The best order of 8 unequal parallel dipoles on a ring

8 classical particles move on a circle of radius 1: 1 of kind A (moment q = 1), 5 of kind B (moment q = 2), 1 of kind C (moment q = 4) and 1 of kind D (moment q = 9). A pair at chord distance r adds qq′/r³. Find the order in the ground state, and enclose its energy E₀.

Bounds, including the cost of other orders, are rounded outwards (lower ones down, upper ones up), and the closest rival's energy down and its slack up. Percentages come from the printed bounds.

Clusters first. Each pair is best off diametrically opposite, which gives AB 5 × 0.25, AC 1 × 0.5, AD 1 × 1.125, BB 10 × 0.5, BC 5 × 1, BD 5 × 2.25, CD 1 × 4.5. So E₀ ≥ 28.625. The sum of a triple's three such pair energies has the minimum (certified as below) ABB 1.503 (×10), ABC 2.531 (×5), ABD 4.909 (×5), ACD 8.111 (×1), BBB 2.309 (×10), BBC 3.771 (×10), BBD 7.112 (×10), BCD 11.110 (×5). Each pair lies in 6 triples, and dividing the total by 6 gives E₀ ≥ 41.30. The 70 clusters of 4, divided by 15, give 56.67. The 56 clusters of 5, divided by 20, give 75.18.

In a fixed cyclic order a pair's angle θ stays between 0 and 2π, and with r = 2 sin(θ/2) its energy has a second derivative of at least (3/32)qq′. Under shifts δ with Σqδ = 0, the pairs' Taylor terms ½ × (3/32)qq′(δ − δ′)² add up to (9/8)Σqδ², as Σq = 24. So trial angles with net torques G (per radian) bound their whole order by E ≥ E_trial − Σ (2/9)G²/q. Take ABBCBBBD at 0, 35.05, 75.3, 122.7, 170.09, 210.37, 250.98, 309.38 degrees. For each later particle, a row gives the distance, the pair energy and the torque on that particle, each calculated from the angles.
A₁ | 0.602, 9.156151, 43.49322 | 1.222, 1.096896, 2.13267 | 1.755, 0.739831, 0.60631 | 1.993, 0.252824, 0.03288 | 1.93, 0.278127, −0.11323 | 1.628, 0.463148, −0.49536 | 0.855, 14.397811, −45.66758
B₂ | 0.688, 12.275291, 50.24777 | 1.385, 3.011755, 4.70683 | 1.848, 0.633776, 0.39339 | 1.998, 0.501253, 0.03072 | 1.902, 0.580888, −0.28252 | 1.36, 7.159253, −11.58273
B₃ | 0.804, 15.39895, 52.61968 | 1.472, 1.253918, 1.72986 | 1.848, 0.63357, 0.39297 | 1.999, 0.501067, 0.02835 | 1.781, 3.184225, −2.43787
C₄ | 0.804, 15.408138, 52.66356 | 1.385, 3.010113, 4.70262 | 1.8, 1.372371, 0.99781 | 1.997, 4.523009, −0.39595
B₅ | 0.689, 12.24902, 50.09963 | 1.297, 1.831482, 3.22284 | 1.875, 2.730182, 1.51936
B₆ | 0.694, 11.965088, 48.50574 | 1.521, 5.116216, 6.55333
B₇ | 0.976, 19.377502, 52.00794
particle | G | slack
A₁ | 0.01109 | 2.73×10⁻⁵
B₂ | −0.02024 | 4.55×10⁻⁵
B₃ | 0.04745 | 0.000250
C₄ | −0.03522 | 6.89×10⁻⁵
B₅ | −0.02214 | 5.45×10⁻⁵
B₆ | 0.05364 | 0.000320
B₇ | −0.03108 | 0.000107
D₈ | −0.0035 | 3.02×10⁻⁷
The rows' pair energies sum to 26.384788 + 24.162216 + 20.97173 + 24.313631 + 16.810684 + 17.081304 + 19.377502. The minimum for ABBCBBBD is therefore in [149.10098, 149.10186].

trial for ABBCBBBD | lower | upper | gap/E₀
equal spacing | −2292 | 166 | 1600%
equilibrium rounded to 5° | 82 | 150 | 46%
equilibrium rounded to 1° | 142.8 | 149.2 | 4.3%
equilibrium rounded to 0.1° | 149.059 | 149.103 | 0.030%
Measured from the final upper bound, the cluster bounds leave 81%, 72%, 62% and 50%.

The closest rival, ABCBBBBD, taken at 0, 35.25, 82.77, 130.12, 170.26, 210.33, 250.87, 309.23, has the torques 0.011, −0.047, 0.014, −0.005, 0.01, 0.001, −0.007, 0.023, so it can't go below its energy less its slack, 149.2006 − 0.0004 = 149.2002. Certifying all 21 orders (up to rotation and reflection) at their equilibria, in interval arithmetic, took 0.04 s. The table has the lowest 14 and the highest two.
rank | order | spacings, each to the nearest degree | E, at least
1 | ABBCBBBD | 35, 40, 47, 47, 40, 41, 58, 51 | 149.10184
2 | ABCBBBBD | 35, 48, 47, 40, 40, 41, 58, 51 | 149.2006
3 | ABBBCBBD | 35, 40, 40, 47, 48, 41, 59, 51 | 149.2010
4 | ACBBBBBD | 42, 47, 40, 40, 40, 41, 58, 52 | 149.399
5 | ABBBBCBD | 35, 40, 40, 40, 47, 48, 59, 51 | 149.666
6 | ABDBBBBC | 35, 58, 58, 40, 40, 40, 47, 41 | 149.990
7 | ABBDBBBC | 34, 40, 58, 58, 41, 40, 47, 41 | 150.047
8 | ABBBDBBC | 34, 40, 40, 58, 58, 41, 47, 41 | 150.18
9 | ABCBBBDB | 34, 47, 47, 40, 41, 58, 58, 34 | 150.44
10 | ABBCBBDB | 34, 40, 47, 47, 41, 58, 58, 34 | 150.61
11 | ABBBBDBC | 34, 40, 40, 40, 58, 59, 48, 41 | 150.63
12 | ABBDBBCB | 34, 40, 58, 58, 41, 47, 47, 34 | 150.76
13 | ABBBCBDB | 34, 40, 40, 47, 48, 59, 58, 34 | 151.10
14 | ABBBDBCB | 34, 40, 40, 58, 59, 48, 47, 34 | 151.29
20 | ABBBCDBB | 34, 39, 40, 47, 68, 58, 40, 34 | 153.40
21 | ABBBDCBB | 34, 40, 40, 58, 68, 47, 40, 34 | 153.43
The first equilibrium's energy is at most 149.10185. So 149.10184 ≤ E₀ ≤ 149.10185, and the ground state is ABBCBBBD. Any inequivalent order costs at least 0.098 more, about 0.066% of E₀.